Bounds on the magnetization of the extended Hubbard model on a chain with four-rings, hexagons and four sites per cell at n = 1

Spin-½ electrons move on an infinite one-dimensional lattice with sites A, B, C and D in each cell. Each cell's bonds, with the far end's cell offset in brackets, are of two types:
  α: A–C, A–D, B–C, B–D
  β: C–D(1), D–C(1)
Coordination numbers are 2 for A and B, and 4 for C and D.

  H = Σ_bonds [−t T_ij + V q_i q_j] + Σ_sites (U/2) q_i²,

with T_ij = Σ_σ (c†_iσ c_jσ + h.c.) and q_i = n_i − 1. Here t = 1, V = 0.5 and U = 12. There is n = 1 electron per site. Let m be twice the total Sᶻ per site, and e(m) the lowest energy per site at that m. How large can m be in a ground state, with and without a field term −b m?

Bounds are rounded outwards (lower ones down, upper ones up), the lines' intercepts down and trial values Φ up; a tiny safety margin can shift even round values. Percentages come from the printed numbers, and the percentage of saturation is rounded up.

Lower bounds come from Anderson's argument. In a symmetry-averaged state equivalent terms have equal means, so one cell of H − 2bSᶻ has the same mean as any cluster operator h with the same total coefficient for each type of term. That mean is at least the lowest level of h over all particle numbers. The equivalent sites are A ~ B and C ~ D. The coefficients are optimized on the sites A0 C0 D0 C1, and then on C0 D0 A1 B1 C1 D1 C2 D2, there with T_ij and S_i·S_j allowed on further pairs (S_i the spin at i), in 14 s a point. Sites are named by position, so B1 is site B of cell 1. Upper bounds are from matrix-product states of bond dimension up to 56. The gap between the two is given relative to the energy 0.3061 that the lowest trial state gains over uncorrelated sites, filled at random so as to minimize just the on-site terms. These have energy 0.

At m = 1/4, with sites numbered from 1 as listed, the coefficients on four sites, at b = 0.25, round to
  h = −1.08 T_12 − 2.92 T_13 − 2 T_34 + 12 q_1² − 0.09 q_2² + 10.96 q_3² + 1.13 q_4² + 2.13 q_1 q_2 − 0.13 q_1 q_3 + q_3 q_4 − Sᶻ_1 − 0.36 Sᶻ_2 − 0.63 Sᶻ_3 − 0.01 Sᶻ_4.
With 0, 1, 2, … electrons the lowest levels are about 27.00, 10.39, −0.87, −2.543, −2.538, −2.543, −0.87, 10.39, 27.00. The proved minimum gives e ≥ [−2.5428 + 0.25]/4 = −0.5732. A separate certificate, not shown, has less rounded coefficients, and its own minimum over all particle numbers gives −0.5719.

At m = 5/6, the coefficients on four sites, at b = 0.96, round to
  h = −2.24 T_12 − 1.76 T_13 − 2 T_34 + 12 q_1² + 0.03 q_2² + 10.84 q_3² + 1.13 q_4² − 6.15 q_1 q_2 + 8.15 q_1 q_3 + q_3 q_4 − 3.84 Sᶻ_1 − 0.67 Sᶻ_2 − 1.85 Sᶻ_3 − 1.32 Sᶻ_4.
The levels are about 27.00, 5.32, −2.45, −3.844, −3.840, −3.844, −2.45, 5.32, 27.00. The proved minimum gives e ≥ [−3.8440 + 0.96 × 10/3]/4 = −0.1610. A separate certificate with less rounded coefficients gives −0.1601.

The table's other lower bounds, including all those on 8 sites, come from separate certificates that are not shown. Unless stated otherwise, what follows uses the better lower bound in each row. Full polarization is m = 1. Each certificate holds at every m, as a line of slope b below e(m).
m | lower bound, 4 sites | lower bound, 8 sites | upper bound | gap | the better bound's line
0 | −0.6118 | −0.3293 | −0.3061 | 7.6% | −0.3293
1/4 | −0.5719 | −0.3178 | −0.2868 | 10% | −0.3431 + 0.101m
1/2 | −0.4648 | −0.2718 | −0.2358 | 12% | −0.4173 + 0.291m
2/3 | −0.3201 | −0.2072 | −0.1744 | 11% | −0.5872 + 0.57m
3/4 | −0.2401 | −0.1592 | −0.1363 | 7.5% | −0.5957 + 0.582m
5/6 | −0.1601 | −0.1089 | −0.0939 | 4.9% | −0.6531 + 0.653m
The fully polarized state is a single product state, with e(1) = 0 exactly.

Without a field, no line may lie above a trial energy at the ground state's m. Here the state with m = 0 reaches −0.3061, so m ≤ (−0.3061 + 0.3431)/0.101 ≤ 0.37. That is 37% of saturation at most. By convexity and spin reversal e(0) is the minimum, so full polarization costs at least 0.0000 + 0.3061 = 0.3061 and at most 0.0000 + 0.3293 = 0.3293 per site. To beat the state with m = 5/6, saturation needs b ≥ (0.0000 + 0.0939)/(1/6) ≥ 0.563.

In a field, m minimizes e − bm. A line a + sm and a trial value Φ of e − bm then require a + (s − b)m ≤ Φ.
  At b = 0.1 the state with m = 1/4 reaches −0.3118, so m ≤ (−0.3118 + 0.4173)/(0.291 − 0.1) ≤ 0.56.
  At b = 0.3 the state with m = 1/2 reaches −0.3858, so m ≥ (−0.3858 + 0.3431)/(0.101 − 0.3) ≥ 0.21 and m ≤ (−0.3858 + 0.5957)/(0.582 − 0.3) ≤ 0.75.
  At b = 0.4 the state with m = 2/3 reaches −0.4410, so m ≥ (−0.4410 + 0.3431)/(0.101 − 0.4) ≥ 0.32 and m ≤ (−0.4410 + 0.6531)/(0.653 − 0.4) ≤ 0.84.
  At b = 0.5 the state with m = 3/4 reaches −0.5113, so m ≥ (−0.5113 + 0.4173)/(0.291 − 0.5) ≥ 0.44 and m ≤ (−0.5113 + 0.6531)/(0.653 − 0.5) ≤ 0.93.

Convexity also brackets the field that holds a given m between chords (lower limits under 0.01 are left out):
  m = 1/4: b ≤ (−0.2358 + 0.3178)/0.25 ≤ 0.33
  m = 1/2: b ≥ (−0.2718 + 0.3061)/0.5 ≥ 0.06 and b ≤ (−0.0939 + 0.2718)/(1/3) ≤ 0.54
  m = 2/3: b ≥ (−0.2072 + 0.2868)/(5/12) ≥ 0.19 and b ≤ (0.0000 + 0.2072)/(1/3) ≤ 0.63
  m = 3/4: b ≥ (−0.1592 + 0.2358)/0.25 ≥ 0.30 and b ≤ (0.0000 + 0.1592)/0.25 ≤ 0.64
  m = 5/6: b ≥ (−0.1089 + 0.1744)/(1/6) ≥ 0.39 and b ≤ (0.0000 + 0.1089)/(1/6) ≤ 0.66